Bosons with frustrated hopping on the honeycomb lattice with second neighbours at fixed chemical potential: moment bootstrap

Each site of the infinite honeycomb lattice with second neighbours (short bonds to first and long bonds to second neighbours) holds any number of bosons, n = b†b. A site has 3 short bonds and 6 long bonds.
H = Σ_short (b_i†b_j + h.c.) + ¼ Σ_long (b_i†b_j + h.c.) + 5 Σ n_i(n_i − 1).
Bound e, the lowest energy per site over all particle numbers.

Bounds and proved ranges are rounded outwards (lower ends down, upper ends up). Gaps come from the rounded bounds.

For a first lower bound, dropping (b_i + b_j)†(b_i + b_j) ≥ 0 from every bond leaves 5n(n − 1) − (9/2)n on each site. For n = 0, 1, 2, … this convex function starts 0, −9/2, 1, 33/2, so e ≥ −9/2.

Trial states give the upper bounds −0.519 from a mean-field product with ⟨n⟩ = 0.56 and |⟨b⟩| = 0.60; −0.586 from a product of clusters of 4 sites.

The bootstrap works with the moments of a large periodic lattice's ground state, which stays a ground state when averaged over the space group, complex conjugation and the global phase. Let 1 be a neighbour of site 0 across a short bond and 2 be a neighbour across a long bond, and average over the choices. Then
e = 5⟨b†²b²⟩ + 3⟨b₀†b₁⟩ + (3/2)⟨b₀†b₂⟩.
Minimizing this under constraints that the ground state obeys gives a lower bound. For any operators O, the matrix ⟨O†O′⟩ is positive (positivity), and ⟨[H, O]⟩ = 0 (stationarity). As no O can lower the energy, the matrix G(O, O′) = ½⟨O†[H, O′] + O′†[H, O]⟩ is positive too (stability). For example,
G(b, b) = −10⟨b†²b²⟩ − 3⟨b₀†b₁⟩ − (3/2)⟨b₀†b₂⟩
G(b†, b†) = 20⟨n⟩ + 10⟨b†²b²⟩ + 3⟨b₀†b₁⟩ + (3/2)⟨b₀†b₂⟩
G(n, n) = −3⟨b₀†b₁⟩ − (3/2)⟨b₀†b₂⟩
G(b², b²) = −10⟨b†²b²⟩ − 20⟨b†³b³⟩ − 6⟨b₀†²b₀b₁⟩ − 3⟨b₀†²b₀b₂⟩
G(b†b², b†b²) = −10⟨b†²b²⟩ − 30⟨b†³b³⟩ − 10⟨b†⁴b⁴⟩ − 6⟨b₀†²b₀b₁⟩ − 3⟨b₀†²b₀b₂⟩ − 3⟨b₀†³b₀²b₁⟩ − (3/2)⟨b₀†³b₀²b₂⟩
G(b†², b†²) = 20 + 160⟨n⟩ + 130⟨b†²b²⟩ + 20⟨b†³b³⟩ + 12⟨b₀†b₁⟩ + 6⟨b₀†b₂⟩ + 6⟨b₀†²b₀b₁⟩ + 3⟨b₀†²b₀b₂⟩
G(b, b†b²) = −10⟨b†²b²⟩ − 10⟨b†³b³⟩ − 3⟨b₀†²b₀b₁⟩ − (3/2)⟨b₀†²b₀b₂⟩

The first rung is positivity for the operators 1, b₀², b₀³, and b, b† and n on site 0 and its 9 neighbours. Later rungs add stationarity and stability, which grow with the moments in use, and these groups of operators with their adjoints (not counting any that the first rung has):
hops (18 operators): b_i†b_j, n_j on bonds at site 0
cubics (92 operators): b_i, n_i b_i, n_i b_j, b_i†b_j² on the hops' bonds
pairs (37 operators): b_i², b_i b_j there
quartics (55 operators): b_i†²b_i², b_i†²b_i b_j, n_i n_j there
integers: ⟨O†(n₀ − m)(n₀ − m − 1)O′⟩ is positive, for m = 0…3 and O of degree 2 or less
Each dual certificate is checked in interval arithmetic. Its residual is controlled by a priori bounds ⟨b†ᵏbᵏ⟩ ≤ 1.5, 0.66, 0.53, 0.45, … for k = 1, 2, …, which follow from G(bᵏ, bᵏ) ≥ 0.

Each row keeps the earlier constraints. Where there was a choice, the first column shows the gap that each candidate would leave, and the best was taken. Gaps to −0.586 are relative to the size of the best trial state's hopping energy, which is 0.679.
gap if added | added | moments | largest matrix | e ≥ | gap | seconds (other candidates excluded)
– | first rung | 15 | 11 | −1.751 | 172% | 0.02
– | stationarity and stability | 27 | 11 | −1.751 | 172% | 0.03
hops 102%, cubics 40%, pairs 172%, quartics 172%, integers 171%* | cubics | 179 | 56 | −0.855 | 40% | 0.2
hops 39%, pairs 39%, quartics 39%, integers 37% | integers | 314 | 56 | −0.840 | 37% | 0.3
hops 37%*, pairs 37%, quartics 37% | pairs | 458 | 56 | −0.840 | 37% | 2
hops 37%*, quartics 37% | quartics | 557 | 66 | −0.839 | 37% | 0.9
– | hops | 2051 | 84 | −0.823 | 35% | 25
The last rung has 117 stationarity equations. Its gap is 83% without stability, 37%* without quartics, 37% without hops, 37% without cubics, 36% without integers and still 35% without stationarity or without pairs. An asterisk means that the solver stalled short of the optimum, and the entry is the best that was certified with those constraints or some of them.

Some optimal moments of the first and last rungs follow. They are uncertified, and quantities at an optimum use their unrounded values. Extremizing a moment on the last rung, with the energy held below the best trial state's, proves a range for it. A dash marks a first-rung moment that isn't in e, or a range that wasn't calculated.
moment | first rung | last rung | proved range
⟨n⟩ | 1.00 | 0.61 | 0.35 to 0.94
⟨b†²b²⟩ | 0.000 | 0.016 | −0.001 to 0.056
⟨b₀†b₁⟩ | −0.67 | −0.29 | −0.43 to −0.10
⟨b₀†b₂⟩ | 0.167 | −0.011 | –
⟨n₀n₁⟩ | – | 0.282 | –
⟨b†³b³⟩ | – | 0.0002 | –
At the last optimum, G(b, b†b²)² ≤ G(b, b) G(b†b², b†b²) reads 0.0500² ≤ 0.745 × 0.0553. The density is strictly between 0 and 1, which excludes a Mott insulator of integer filling. In all, −0.823 ≤ e ≤ −0.586. Fitted to the last rung's moments, the operator A ≈ b₀ + 0.74n₀b₀ + 0.63 Σ_short b_j + 0.1 Σ_long b_j − 0.24n₀ Σ_short b_j + 0.0049n₀ Σ_long b_j + 0.8 Σ_short n_j b_j − 0.2 Σ_long n_j b_j has ⟨A†A⟩ = 0.00047 before rounding, against 0.61 for its first term alone, so its square is a nearly tight constraint.